Certified correlations of the spin-(½, 1) Heisenberg chain with four-spin exchange

Each cell n ∈ ℤ has spins aₙ and bₙ of lengths ½ and 1 (ħ = 1), and

H = Σₙ [aₙ·bₙ + bₙ·aₙ₊₁ + 0.25 [(aₙ·bₙ)(aₙ₊₁·bₙ₊₁) + (bₙ·aₙ₊₁)(bₙ₊₁·aₙ₊₂)]].

Bound the mean of O = aₙ·bₙ₊₁, averaged over n, in every ground state, and then other correlations.

Bounds are rounded outwards (lower ones down, upper ones up). Widths come from the printed bounds.

The spectrum of O runs from −1 to 0.5. A matrix-product state of bond dimension χ = 48 has energy at most U = −1.18913 per cell. A ground state of H is a trial state for H + tΣₙO, so if that operator's energy is at least L(t), then t⟨O⟩ ≥ L(t) − U.

For t = 0.25, that operator is the sum of the translates of

K = 0.18 a₁·b₁ + 0.78 a₂·b₂ + 0.04 a₃·b₃ + 0.78 b₁·a₂ + 0.22 b₂·a₃ + 0.2 (a₁·b₁)(a₂·b₂) + 0.05 (a₂·b₂)(a₃·b₃) + 0.25 (b₁·a₂)(b₂·a₃) + 0.25 a₂·b₃.

The lowest sectors of K begin at −1.300 for total spin 3/2, −1.286 for 5/2 and −1.260 for 7/2. So ⟨O⟩ ≥ (−1.300 + 1.18913)/0.25 ≥ −0.444.

For t = −0.25, take

K = 0.2 a₁·b₁ + 0.6 a₂·b₂ + 0.2 a₃·b₃ + 0.6 b₁·a₂ + 0.4 b₂·a₃ + 0.18 (a₁·b₁)(a₂·b₂) + 0.07 (a₂·b₂)(a₃·b₃) + 0.25 (b₁·a₂)(b₂·a₃) − 0.12 a₁·b₂ − 0.13 a₂·b₃.

The lowest sectors of K begin at −1.150 for total spin ½, −1.171 for 3/2 and −1.155 for 5/2. So ⟨O⟩ ≤ (−1.171 + 1.18913)/(−0.25) ≤ −0.072.

Averaged over translations, any state's density matrix on the consecutive sites a₁, b₁, a₂, b₂, a₃, b₃, a₄, b₄, a₅ (written a₁…a₅) has equal marginals on its first and last seven spins. Minimizing the energy over all such matrices, at round values of t picked with hindsight from the optimization below, gives:

t | L(t) | ⟨O⟩
−0.05 | −1.1758 | ≤ −0.266
−0.02 | −1.18366 | ≤ −0.273
−0.01 | −1.18646 | ≤ −0.267
0.01 | −1.19230 | ≥ −0.317
0.02 | −1.19533 | ≥ −0.310
0.05 | −1.2049 | ≥ −0.316

With t optimized for each side (in places only coarsely), and shown rounded, the interval closes as follows. Each row rests on separate certificates, which are not printed. Widths are fractions of the operator's spectral range.

best cluster tried of each length, by L(0) | L(0) | best t found (lower, upper) | ⟨O⟩ | width | time
a₁…a₃ | −1.1959 | 0.077, −0.052 | −0.601 to −0.207 | 26% | 0.1 s
a₁…b₃ | −1.1921 | 0.096, −0.04253 | −0.408 to −0.252 | 10% | 0.2 s
b₁…b₄ | −1.18982 | 0.042, −0.0378 | −0.334 to −0.261 | 4.9% | 0.4 s
a₁…b₄ | −1.18972 | 0.039, −0.028 | −0.332 to −0.269 | 4.2% | 2 s
a₁…a₅ | −1.18935 | 0.028, −0.020 | −0.310 to −0.273 | 2.5% | 15 s

Without any U, a₁…a₅ allows −1 to 0.5; with U = −0.87499 (χ = 1), −0.838 to 0.455; with U = −1.1841 (χ = 2), −0.378 to −0.201; with U = −1.18877 (χ = 4), −0.323 to −0.261 (valid, but not optimal).

The same method bounds other means. The last two columns, from the density matrix that gives L(0) and from the trial state, are uncertified.

operator | spectral range | proved on a₁…a₅ | width | at L(0) | trial state
aₙ·bₙ | 1.5 | −0.733 to −0.707 | 1.7% | −0.720 | −0.719
(aₙ·bₙ)(aₙ₊₁·bₙ₊₁) | 1.5 | 0.479 to 0.522 | 2.9% | 0.500 | 0.500
aₙ·aₙ₊₁ | 1 | 0.1743 to 0.1841 | 0.98% | 0.1793 | 0.1779
bₙ·bₙ₊₁ | 3 | 0.799 to 0.830 | 1.0% | 0.815 | 0.811
aₙ·bₙ₊₁ | 1.5 | −0.310 to −0.273 | 2.5% | −0.292 | −0.286
aₙ·aₙ₊₂ | 1 | 0.089 to 0.114 | 2.5% | 0.104 | 0.097
bₙ·bₙ₊₂ | 3 | 0.649 to 0.706 | 1.9% | 0.681 | 0.662
aₙ·bₙ₊₂ | 1.5 | −0.279 to −0.213 | 4.4% | −0.255 | −0.232
aₙ·aₙ₊₃ | 1 | 0.055 to 0.121 | 6.6% | 0.106 | 0.081

These averages over n have consequences. The spins aₙ and bₙ are entangled for at least some n, as −0.707 < −0.5, the limit for separable states.